Frustrating spins 1/2 on a 12-site fragment of the simple cubic lattice

All 12 sites have spin s = 1/2. H = Σ J Sᵢ·Sⱼ over 17 bonds:
J = 4 on 1–2, 1–6, 4–5, 4–6, 6–8, 6–11, 8–9, 11–12
J = −1 on 2–3, 3–9, 5–10, 6–7, 10–12
J = x on 2–7, 5–7, 7–9, 7–12
As x rises from 0, bound the first point x* at which the ground state's total spin changes.

Bounds are rounded outwards (lower ones down, upper ones up), and the intercepts and slopes of the states' lines are rounded up. Percentages come from the printed bounds.

Write H = A + xB. For x ≤ 0, Lieb–Mattis applies to the sublattices {1,4,8,11} and {2,3,5,6,7,9,10,12}, of spins 4×1/2 = 2 and 8×1/2 = 4, so S = 2. Let E be the lowest energy with S = 2, and F that of the other 6 sectors. Certified diagonalization (<0.1 s) gives, at x = 0:
S | multiplets | energy ≥ | slope ⟨B⟩ ≤
0 | 132 | −14.686 | −1.169
1 | 297 | −15.188 | −0.478
2 | 275 | −15.476 | 0.533
3 | 154 | −11.778 | 0.690
4 | 54 | −7.797 | 0.849
5 | 11 | −3.525 | 0.999
The one sector left out has energy ≥ 6.749.

Split B into solvable pieces, with S(…) summing spins:
  S₇·S(2,5,9,12) ≥ −(1/2)×(2 + 1) = −1.5
So B ≥ −1.5. By Weyl, F ≥ −15.188 − 1.5x while E's state at x = 0 gives E ≤ −15.475 + 0.533x, so x* ≥ 0.287/2.033 ≥ 0.141.

E and F are concave, so they lie above their chords and below their states' lines ⟨A⟩ + x⟨B⟩. The spin holds while one of E's lines is under F's chords, and has changed once one of F's lines is under E's chords. A coarse scan first finds the spin changed at x = 0.5, so start there.
x = 0.5: E ≥ −15.25 with line −15.426 + 0.355x, and F ≥ −15.575 (S = 1) with line −15.079 − 0.988x.
  −15.475 + 0.533x minus F's chord is −0.287 at 0 and 0.3665 at 0.5, so x* ≥ 0.5×0.287/0.6535 ≥ 0.219.
  −15.079 − 0.988x minus E's chord is 0.397 at 0 and −0.323 at 0.5, so x* ≤ 0.5×0.397/0.72 ≤ 0.276.
x = 0.25: E ≥ −15.352 with line −15.465 + 0.457x, and F ≥ −15.35 (S = 1) with line −15.151 − 0.792x.
  [0, 0.25] is safe: at worst, at 0.25, −15.3507 < −15.3500.
  −15.465 + 0.457x minus F's chord is −0.00075 at 0.25 and 0.3385 at 0.5, so x* ≥ 0.25 + 0.25×0.00075/0.33925 ≥ 0.2505.
  −15.151 − 0.792x minus E's chord is 0.003 at 0.25 and −0.297 at 0.5, so x* ≤ 0.25 + 0.25×0.003/0.3 ≤ 0.2525.
x = 0.253: E ≥ −15.3501 with line −15.4652 + 0.4553x, and F ≥ −15.3516 (S = 1) with line −15.1502 − 0.7956x.
  −15.4652 + 0.4553x minus F's chord is −0.001375 at 0.25 and 0.0015909 at 0.253, so x* ≥ 0.25 + 0.003×0.001375/0.0029659 ≥ 0.2513.
  −15.1502 − 0.7956x minus E's chord is 0.0029 at 0.25 and −0.0013868 at 0.253, so x* ≤ 0.25 + 0.003×0.0029/0.0042868 ≤ 0.2521.

So 0.2513 ≤ x* ≤ 0.2521. The width is 0.32% of the lower end, and Weyl's bound reached 56% of that end. To first order in x, S = 1 would cross at (−15.188 + 15.476)/(0.533 + 0.478) ≈ 0.285. Classical spins start to cant near 0.222. Further diagonalization finds a ground state with S = 1 at x = 0.253, 0.5, 1, 1.5, 2, 3, 5 and 10.